A particle in a heptomino

· · A · · ·
B C D E F G

A to G are unit squares. Bound the lowest eigenvalue λ of the continuum −∇² in the lettered region, with ψ = 0 on its walls. Is the five-point finite-difference eigenvalue a bound here?

Bounds are rounded outwards (lower ones down, upper ones up). Gaps and percentages come from the printed bounds.

Enlarging the region lowers λ, so the enclosing 6×2 box gives λ ≥ π²(1/36 + 1/4) ≥ 2.741. Rounding it into a disc of the same area 7 also lowers it (Faber–Krahn), so λ ≥ 2.4048²π/7 ≥ 2.595. Along a wall-to-wall chord of length ℓ, the kinetic energy is at least π²/ℓ² per unit probability. Summed over the axis-parallel chords through a point, 1/ℓ² is 1/36 + 1/4 = 5/18 in D; 1/36 + 1 = 37/36 in B, C, E, F and G; 1/4 + 1 = 5/4 in A. So λ ≥ 5π²/18 ≥ 2.741.

The inscribed 6×1 rectangle BCDEFG gives λ ≤ 37π²/36 ≤ 10.15. A better trial state mixes the normalized ground states of two rectangles, each extended by zero: u₁ on BCDEFG (6×1, level 10.15) and u₂ on AD (1×2, level 12.34). Where they overlap, (∫uᵢuⱼ, ∫∇uᵢ·∇uⱼ) is (0.299, 0.821) for u₁u₂. These are rounded to the safe side, and ψ = 5u₁ + 3u₂ has ∫ψ² ≥ 42.97 and ∫|∇ψ|² ≤ 389.44, so λ ≤ 9.064.

Hersch's method gives each shared edge its own number p, and adds p∫ψ² over that edge to the energy on one side and −p∫ψ² on the other, which changes nothing in total. Each square then separates into intervals with these Robin coefficients at their ends (∞ at walls), and λ is at least the lowest square's level. The table gives each interval's two coefficients and its ground state, with rounded constants and coordinates measured within the square, and adds up the exact levels, each rounded down.

square | x ends: ground state | y ends: ground state | level ≥
A | (∞, ∞): sin(πx) | (−1.7, ∞): sinh(1.55(1−y)) | 9.86 − 2.42 = 7.44
B | (∞, −1.7): sinh(1.55x) | (∞, ∞): sin(πy) | −2.42 + 9.86 = 7.44
C | (1.7, −1.5): sinh(1.49x + 1.4) | (∞, ∞): sin(πy) | −2.23 + 9.86 = 7.63
D | (1.5, 1.5): cos(1.54x − 0.77) | (∞, 1.7): sin(2.22y) | 2.37 + 4.94 = 7.31
E | (−1.5, 1.5): exp(−1.5x) | (∞, ∞): sin(πy) | −2.25 + 9.86 = 7.61
F | (−1.5, 1.7): sinh(1.49(1−x) + 1.4) | (∞, ∞): sin(πy) | −2.23 + 9.86 = 7.63
G | (−1.7, ∞): sinh(1.55(1−x)) | (∞, ∞): sin(πy) | −2.42 + 9.86 = 7.44

Hence λ ≥ 7.31, set by D. Subdividing tightens this. Each row below uses the optimal p on its grid for the lower bound, and Rayleigh–Ritz with piecewise biquadratic functions for the upper one. Graded parts grow as 1:3:5:… from both ends.

parts per side | numbers p | functions | lower | upper | gap/upper | time
1 | 6 | 13 | 7.41 | 8.28 | 11% | 6 ms
2 equal | 40 | 81 | 7.51 | 8.16 | 8.0% | 10 ms
4 equal | 192 | 385 | 7.76 | 8.08 | 4.0% | 20 ms
8 equal | 832 | 1665 | 7.90 | 8.06 | 2.0% | 80 ms
8 graded | 832 | 1665 | 7.974 | 8.040 | 0.82% | 80 ms
16 graded | 3456 | 6913 | 8.017 | 8.037 | 0.25% | 0.3 s

The certificate's 7.31 closes 86% of the gap between the chords' 2.741 and the upper bound 8.037.

On a box, the five-point Laplacian always underestimates λ. On this region it gives, in floating point:

spacing | inner points | eigenvalue | verdict
1/2 | 13 | 7.673 | too low
1/3 | 40 | 8.073 | too high
1/4 | 81 | 8.142 | too high
1/6 | 205 | 8.145 | too high
1/8 | 385 | 8.128 | too high
1/12 | 913 | 8.100 | too high
1/16 | 1665 | 8.083 | too high
1/24 | 3841 | 8.066 | too high

It errs on both sides, so it is no bound of either kind.